Partition function of an Ising spin glass on a random cubic graph

Spins σ = ±1 on sites a to h have H = −ΣJσσ′ over 12 bonds.
J = 1: ag, bf
J = −1: ae, cf, ch, eh, fg
J = 2: bd, cd, de
J = −2: ab, gh
Bound ln Z at kT = 2.

Bounds are rounded outwards (lower ones down, upper ones up), and the gaps between them come from the printed numbers.

As a trial state, keep only the tree ab, bd, cd, ch, de, fg, gh. Correlations multiply along it, with t₁ = tanh(1/2) = 0.4621 and t₂ = tanh(1) = 0.7616, so the other bonds' J⟨σσ⟩ are: ae via bd, t₂³; ag via bdch, −t₁t₂⁴; bf via dchg, −t₁²t₂³; cf via hg, t₁²t₂; eh via dc, t₁t₂². Gibbs–Bogoliubov adds (t₁²t₂ + t₁t₂² + t₂³ − t₁²t₂³ − t₁t₂⁴)/T to 8 ln 2 + 5 ln cosh(1) + 2 ln cosh(1/2), so ln Z ≥ 8.265. Retuning the tree's correlations gives 8.342, with ch moving most, to −0.63.

If a random tree contains each bond with probability ρ, then H is the mean of tree models with couplings J/ρ, and convexity bounds ln Z from above. With the two trees
ab, bf, cf, ch, de, eh, gh
ae, ag, bd, cd, de, fg, gh
equally likely, ln Z ≤ 8 ln 2 + (3/2) ln cosh(2) + (11/2) ln cosh(1) ≤ 9.919. Weighting all spanning trees by Π|J| makes ρ = |J| times the effective resistance: it runs from about 0.47 on ae to 637/874 on gh. The unrounded values give 9.843.

Any n sites can hold Σρ ≤ n − 1, and within that limit the best ρ evens out |J|/ρ. The densest part is the whole graph, with Σ|J| = 17 for seven tree bonds. So ln Z ≤ 8 ln 2 + 7 ln cosh(17/14) ≤ 9.785, whatever the signs.

Splitting Z by the relative signs of some spins merges them into one, which feels the sum of their fields. Each line bounds one branch's ln Z with its own best ρ, after any constant ΣJσσ′/T among the merged spins.
b = c: field −2a + 4d − h; 7 ln 2 + ln cosh(2) + 4 ln cosh(5/4) + ln cosh(1/2) ≤ 8.8402
b = −c: field −2a + 2f + h; 7 ln 2 + 4 ln cosh(9/8) + 2 ln cosh(1) ≤ 7.8479
b = c = g: field −a + 4d − f − 3h; 6 ln 2 + ln cosh(2) + 2 ln cosh(3/2) + ln cosh(1) + ln cosh(1/2) ≤ 7.7487
b = c = −g: field −3a + 4d + f + h; 6 ln 2 + ln cosh(2) + 2 ln cosh(3/2) + ln cosh(1) + ln cosh(1/2) ≤ 7.7487
b = −c = g: field −a + f − h; 6 ln 2 + ln cosh(1) + 3 ln cosh(2/3) + ln cosh(1/2) ≤ 5.3353
b = −c = −g: field −3a + 3f + 3h; 6 ln 2 + 3 ln cosh(3/2) + 2 ln cosh(1) ≤ 7.5928
b = c = g = e: field −2a + 6d − f − 4h; 5 ln 2 + ln cosh(3) + ln cosh(2) + ln cosh(1) + ln cosh(1/2) ≤ 7.654
b = c = g = −e: field 2d − f − 2h; 5 ln 2 + 2 ln cosh(1) + ln cosh(1/2) ≤ 4.454
b = c = −g = e: field −4a + 6d + f; 5 ln 2 + ln cosh(3) + ln cosh(2) + ln cosh(1/2) ≤ 7.221
b = c = −g = −e: field −2a + 2d + f + 2h; 5 ln 2 + 3 ln cosh(1) + ln cosh(1/2) ≤ 4.888
b = −c = g = e: field −2a + 2d + f − 2h; 5 ln 2 + 3 ln cosh(1) + ln cosh(1/2) ≤ 4.888
b = −c = g = −e: field −2d + f; 5 ln 2 + ln cosh(1) + ln cosh(1/2) ≤ 4.020
b = −c = −g = e: field −4a + 2d + 3f + 2h; 5 ln 2 + ln cosh(2) + ln cosh(3/2) + 2 ln cosh(1) ≤ 6.514
b = −c = −g = −e: field −2a − 2d + 3f + 4h; 5 ln 2 + ln cosh(2) + ln cosh(3/2) + 2 ln cosh(1) ≤ 6.514
The table sums Z over the branches, giving each its own retuned tree for the lower bound. The spins are picked greedily for the upper bound, in an untimed search. Gaps are relative to ln Z − 8 ln 2, which by enumeration is 3.017.
spins merged | ln Z ≥ | ln Z ≤ | gap | time
bc | 8.478 | 9.156 | 22% | 0.05 s
bcg | 8.531 | 8.829 | 9.9% | 0.09 s
bcge | 8.562 | 8.563 | 0.033% | 0.02 s

Of six rings of 4 bonds, aehg and bdcf are frustrated. Enumeration gives the levels −13 (×2), −11 (×10), −9 (×6), −7 (×14), … and ln Z = 8.562. Bethe's choice ρ = 1 gives 8.555, which the bounds already show to be too low. At other temperatures, without branching, ln Z is bounded as follows.
T | tree ≥ | exact | reweighted ≤
8 | 5.71 | 5.76 | 5.87
4 | 6.25 | 6.38 | 6.77
1 | 14.11 | 14.25 | 17.75
1/2 | 26.76 | 26.78 | 34.70